Casimir inequalities for a spin-(3/2, 1) Heisenberg strip with two sites, one hexagon and two heptagons per cell

Each cell n ∈ ℤ has spins aₙ and bₙ of lengths 3/2 and 1 (ħ = 1), and

H = Σₙ [aₙ·bₙ₊₁ + bₙ·aₙ₊₂ + aₙ·aₙ₊₂].

Bound the ground-state energy per cell, e, in exact rationals by adding angular momenta.

Bounds are rounded outwards (lower ones down, upper ones up), but a fraction's decimal after ≈ is rounded to the nearest. The gap and percentages come from the printed bounds, and the one after “at most” is rounded up.

Averaged over n, let x = ⟨aₙ·bₙ₊₁ + bₙ·aₙ₊₂⟩/2 and y = ⟨aₙ·aₙ₊₂⟩, so that e = 2x + y. A block here is two groups of spins, with one coupling inside each and one between them. The pairs in a group of total length A add up to [A(A + 1) − Σs(s + 1)]/2, and groups of lengths A ≥ B have a scalar product in [−B(A + 1), AB]. A block's lowest level, averaged over its images under the lattice's symmetries, is a linear inequality on the means, and a linear program combines these.

Single bonds give x ≥ −5/2 and y ≥ −15/4, so e ≥ −5 − 15/4 = −35/4 = −8.75.

Blocks of three spins:
- b₂·(a₁ + a₄) ≥ −1×(3 + 1), so x ≥ −2 (the last optimum had −5/2).
- a₃·(a₁ + a₅) ≥ −3/2×(3 + 1), so y ≥ −3 (was −15/4).
Then e = 2x + y ≥ −4 − 3 = −7. An optimal point is x = −2, y = −3.

Blocks of four spins:
- a₃·(a₁ + b₁ + a₅) ≥ −3/2×(4 + 1), so x + 2y ≥ −15/2 (was −8).
Then e = (3/2)x + (1/2)(x + 2y) ≥ −3 − 15/4 = −27/4 = −6.75. An optimal point is x = −2, y = −11/4.

Blocks of five spins:
- a₃·(a₁ + b₁ + b₄ + a₅) ≥ −3/2×(5 + 1), so x + y ≥ −9/2 (was −19/4).
Then e = x + (x + y) ≥ −2 − 9/2 = −13/2 = −6.5. An optimal point is x = −2, y = −5/2. Such blocks of six gain nothing in x and y alone.

Bring in the uncoupled p = ⟨aₙ·bₙ + bₙ·aₙ₊₁⟩/2, q = ⟨bₙ·bₙ₊₁⟩, r = ⟨bₙ·bₙ₊₃⟩ and t = ⟨aₙ·bₙ₊₃ + bₙ·aₙ₊₄⟩/2, which must cancel in the end:
- With a₁ + b₁ + b₄ of length ½, 3/2, 5/2 or 7/2, 7 a₃·(a₁ + b₁ + b₄) + 3 (a₁·b₁ + a₁·b₄ + b₁·b₄) is at least −35/4 − 21/2 = −77/4, −105/4 − 6 = −129/4, −147/4 + 3/2 = −141/4 or −189/4 + 12 = −141/4, so 14x + 7y + 3p + 3r + 3t ≥ −141/4.
- With a₁ + b₂ of length ½, 3/2 or 5/2, −3 b₁·(a₁ + b₂) + 2 a₁·b₂ is at least −3/2 − 5 = −13/2, −9/2 − 2 = −13/2 or −15/2 + 3 = −9/2, so 2x − 3p − 3q ≥ −13/2.
- With b₁ + b₂ of length 0, 1 or 2, −4 a₂·(b₁ + b₂) + 3 b₁·b₂ is at least 0 − 6 = −6, −6 − 3 = −9 or −12 + 3 = −9, so −8p + 3q ≥ −9.
- With a₁ + b₁ of length ½, 3/2 or 5/2, −5 b₄·(a₁ + b₁) + 2 a₁·b₁ is at least −5/2 − 5 = −15/2, −15/2 − 2 = −19/2 or −25/2 + 3 = −19/2, so 2p − 5r − 5t ≥ −19/2.
Then e = (6/61)(x + y) + (55/427)(14x + 7y + 3p + 3r + 3t) + (3/61)(2x − 3p − 3q) + (3/61)(−8p + 3q) + (33/427)(2p − 5r − 5t) ≥ −27/61 − 7755/1708 − 39/122 − 27/61 − 627/854 = −1581/244 ≈ −6.4795. An optimal point is x = −483/244, y = −615/244, p = 64/61, q = −37/183, r = 50/61, t = 3/2.

All two-group blocks of up to six among nine consecutive spins (ordered a₁, b₁, a₂, …), with 12 unknowns, give e ≥ −6.1121 from 12 inequalities, a separate certificate that is not printed. The uncoupled p, q, r and t were picked with hindsight, by trying subsets of the means in this program's certificate.

From above, take products of blocks in which two groups at full length are coupled to their least total spin. The projection theorem gives the moments, and a bond between blocks has their product. Periods of 1, 2, 3 and 4 cells were searched.
- Single spins, repeated every three cells: point a₁, b₁, b₃ up and a₂, b₂, a₃ down. Then x = −3/2 and y = (−2×9/4 + 9/4)/3 = −3/4, so e ≤ −15/4 = −3.75.
- Pairs: nothing lower was found.
- Up to five spins, repeated every three cells: couple a₁ + b₁ + a₅ (spin 4) with a₃ to total spin 5/2, pointing up, so that, for example, ⟨b₁·a₃⟩ = −15/8, ⟨a₁·a₃⟩ = −45/16, ⟨bᶻ₁⟩ = 25/28, ⟨aᶻ₁⟩ = 75/56 and ⟨aᶻ₃⟩ = −15/14; point b₂, b₃ down. Then x = (−4×75/56 − 375/392 − 15/8)/6 = −535/392 and y = (−2×45/16 + 5625/3136)/3 = −4005/3136, so e ≤ −1795/448 ≈ −4.0067.

Numerically, locally translation-invariant density matrices on 7 spins certify e ≥ −6.549 (3 s for the best cluster tried), and a matrix-product state of bond dimension 32 certifies e ≤ −5.467 (4 s). The gap between the rational bounds −6.1121 (from all two-group blocks) and −1795/448 is 2.11, about 39% of |e| ≈ 5.467. By the numerical bounds, the rational lower bound's own error is at most 31% of that gap.

The matrix-product state has x = −1.629, y = −2.209, p = 0.871, q = −0.255, r = 0.590 and t = 1.277 (uncertified). Its excess over −1581/244, which includes its own error, is the sum of each inequality's slack times its multiplier:

inequality | slack | multiplier | product
x + y ≥ −9/2 | 0.662 | 6/61 | 0.065
14x + 7y + 3p + 3r + 3t ≥ −141/4 | 5.195 | 55/427 | 0.669
2x − 3p − 3q ≥ −13/2 | 1.394 | 3/61 | 0.069
−8p + 3q ≥ −9 | 1.267 | 3/61 | 0.062
2p − 5r − 5t ≥ −19/2 | 1.907 | 33/427 | 0.147

These products, from the rounded means, add up to 1.012.

With coupling J on the y bonds, e = 2x + Jy. Leaving out the uncoupled pairs, the inequalities above give:

J | optimal x, y | e ≥
0 to 2 | −2, −5/2 | −4 − (5/2)J
2 to 4 | −3/2, −3 | −3 − 3J